Delsarte–Yudin and Cohn–Woo three-point bounds for 25 particles on the sphere S⁴ with the logarithmic repulsion −ln r

N = 25 classical particles lie on the unit sphere in ℝ⁵, and r is the chord between two. The energy E sums −ln r over all 300 pairs, and E₀ is its minimum.

Bounds are rounded outwards (lower ones down, upper ones up). The percentages that pairs and triples leave or close come from the printed bounds.

With t = x·y = 1 − r²/2, a pair has f(t) = −½ ln(2 − 2t). The zonal polynomials of S⁴ are P₁ = t, P₂ = (5t² − 1)/4, P₃ = (7t³ − 3t)/4, P₄ = (21t⁴ − 14t² + 1)/8, P₅ = (33t⁵ − 30t³ + 5t)/8, … By the addition theorem, each structure factor S_k = 1 + (2/25) Σ_pairs P_k(t) is a sum of squares. For h = Σ c_k P_k,
E = 312.5 c₀ − 12.5 h(1) + Σ_pairs (f − h) + 12.5 Σ_(k≥1) c_k S_k,
so E₀ ≥ 312.5 c₀ − 12.5 h(1) if h ≤ f and c₁, c₂, … ≥ 0.

Where should h touch f? The uniform moments are ⟨t^j⟩ = 0, 1/5, 0, 3/35, 0, … If S₁ to S_m vanished, a particle's 24 partners would have Σ t^j = 25⟨t^j⟩ − 1 = −1, 4, −1, 8/7, −1, … up to j = m. Rule m, the Gauss or Radau quadrature for these sums, puts w partners at each root t of a polynomial. As f's derivatives are nonnegative, its Hermite interpolant there is an h ≤ f. Each has c_k ≥ 0, and proves E₀ ≥ 12.5 Σ w f. The last column is the rule's own 1 + Σ w P_(m+1)(t), which no real configuration can make negative. All entries are calculated from the unrounded t and w.
m | polynomial | t (w) | f(t) | lower bound | S_(m+1)
1 | 24t + 1 | −1/24 (24) | −0.3670 | −110.1 | −4.9
2 | (t + 1)(23t − 3) | −1 (3.65), 3/23 (20.35) | −0.6931, −0.2767 | −102.03 | −4.6
3 | 19t² + 4t − 3 | −0.516 (10.14), 0.306 (13.86) | −0.5547, −0.1641 | −98.754 | −0.79
4 | (t + 1)(21t² + 2t − 3) | −1 (0.63), −3/7 (10.72), 1/3 (12.66) | −0.6931, −0.5249, −0.1438 | −98.502 | 1.1
At m = 5, 7t³ + 14t² + t − 2 has a root outside (−1, 1). Rule 4 has S₆ = 3.5, S₇ = −0.32, S₈ = 0.53, S₉ = 0.70, S₁₀ = 1.9. Imposing S_k ≥ 0 up to k = 18 gives −98.496.

For an explicit h of degree 4, round the nodes to −1, −0.4, −0.4, 0.3, 0.3 (doubled where h is tangent). Calculated unrounded and shown to 5 decimals, f's divided differences are
order 0: −0.69315, −0.51481, −0.51481, −0.16824, −0.16824
order 1: 0.29723, 0.35714, 0.49511, 0.71429
order 2: 0.09986, 0.19709, 0.31312
order 3: 0.07479, 0.16575
order 4: 0.06997
h = −0.69315 + 0.29723(t + 1) + 0.09986(t + 1)(t + 0.4) + 0.07479(t + 1)(t + 0.4)² + 0.06997(t + 1)(t + 0.4)²(t − 0.3)
= −0.34737 + 0.49987t + 0.26387t² + 0.17975t³ + 0.06997t⁴
= −0.2886 + 0.57691 P₁ + 0.24841 P₂ + 0.10271 P₃ + 0.02665 P₄.
Here f − h = (t + 1)(t + 0.4)²(t − 0.3)² f⁽⁵⁾(ξ)/120 ≥ 0, h(1) = 0.6661 and E₀ ≥ −98.52.

Could real particles follow rule 4? Call its shells A, B, C. The polynomials ℓ_a = Σ ℓ_ak P_k that are 1 on shell a and 0 on the others are 0.075 + 0.125 P₁ + 1.05 P₂, 0.3063 − 1.5313 P₁ − 1.8375 P₂, 0.6188 + 1.4063 P₁ + 0.7875 P₂. Sums of their products would be uniform averages, so a pair in shell c, at t, would carry 25 Σ ℓ_ak ℓ_bk P_k(t)/n_k − ℓ_a(1)δ_bc − ℓ_b(1)δ_ac triangles with the other sides a and b, where n_k = 1, 5, 14 counts harmonics. The table uses the unrounded t and ℓ, and takes each triangle on one of its sides.
ab on c | Gram determinant | count
AA on A | −4 | −0.469
AB on A | −2.041 | 1.148
AC on A | −0.444 | −1.055
BB on A | −0.735 | −3.35
BC on A | −0.009 | 12.92
CC on A | −0.444 | 0.791
BB on B | 0.292 | 3.322
BC on B | 0.644 | 6.592
CC on B | 0.499 | 5.311
CC on C | 0.741 | 7.119
The count is negative for AA on A, AC on A and BB on A. The count is positive, although a negative determinant forbids the triangle, for AB on A, BC on A and CC on A.

For three distinct particles x, y, z let u = x·y, v = x·z, p = y·z − uv and q = (1 − u²)(1 − v²). The zonal polynomials of the azimuths about x become Q₀ = 1, Q₁ = p, Q₂ = (4p² − q)/3, Q₃ = 2p³ − pq, Q₄ = (16p⁴ − 12p²q + q²)/5, Q₅ = (16p⁵ − 16p³q + 3pq²)/3, … Averaged over triples, M_k[i, j] = 23⟨u^i v^j Q_k⟩ + ⟨u^(i+j) (1 − u²)^k⟩ is positive semidefinite, by the same addition theorem, and the Gram determinant requires q ≥ p². A semidefinite program adds this up to total degree D, and interval arithmetic verifies its bound.
D | moments | nearest shells t (w) with w > 0.06, uncertified | lower bound | seconds
8 | 40 | −1 (0.3), −0.85 (0.8), −0.41 (10.4), 0.25 (1.2), 0.34 (11.3) | −98.472 | 0.2
10 | 66 | …, −0.82 (0.9), −0.46 (6.9), −0.27 (3.7), 0.33 (11.6), 0.46 (0.6) | −98.4418 | 0.4
12 | 101 | …, −0.7 (1.5), −0.46 (4.7), −0.3 (5.1), 0.2 (1.3), 0.35 (11) | −98.4338 | 3.0
14 | 146 | …, −0.64 (2.1), −0.39 (7.7), −0.2 (1.2), 0.23 (2.4), 0.36 (9.9) | −98.4267 | 7.5
16 | 203 | …, −0.43 (4.9), −0.3 (3.9), 0.05 (0.9), 0.3 (3.9), 0.37 (7.8) | −98.4230 | 23

The best of 1000 numerical descents has, numerically, 5 kinds of site (8 + 8 + 6 + 2 + 1), with t from −0.955 to 0.447. Its verified energy gives −98.4230 ≤ E₀ ≤ −98.3652. Random positions average −82.94, so the correlation energy (the amount that the upper bound saves) is 15.43. Pairs alone leave 0.85% of the correlation energy. Triples close 18.3% of that at D = 8, 41.4% at D = 10, 47.6% at D = 12, 53.0% at D = 14 and 55.8% at D = 16, leaving 0.37%.

At D = 10 the gain over pairs (uncertified) falls to 95% without M₀, 15% without M₁, 37% without M₂ and 21% without M₃. It stays above 95% without any one of q ≥ p², M₄ and M₅. At D = 16, S₁ to S₈ are 0, 0.00050, 0, 0.061, 1.4, 2.6, 0.42, 0.52 in the relaxed optimum (where 0 means under 10⁻⁴) and 0, 0.0011, 0.0033, 0.059, 1.6, 2.2, 0.59, 0.51 in the trial. On the trial, the certificate's slack comes from penalized triangles (41%), M₂ (18%), M₃ (14%), M₄ (14%), M₁ (8%) and smaller terms (5%). No pair's slack can exceed the gap, so interval bounds on it show that a ground state has every r ≥ 0.35.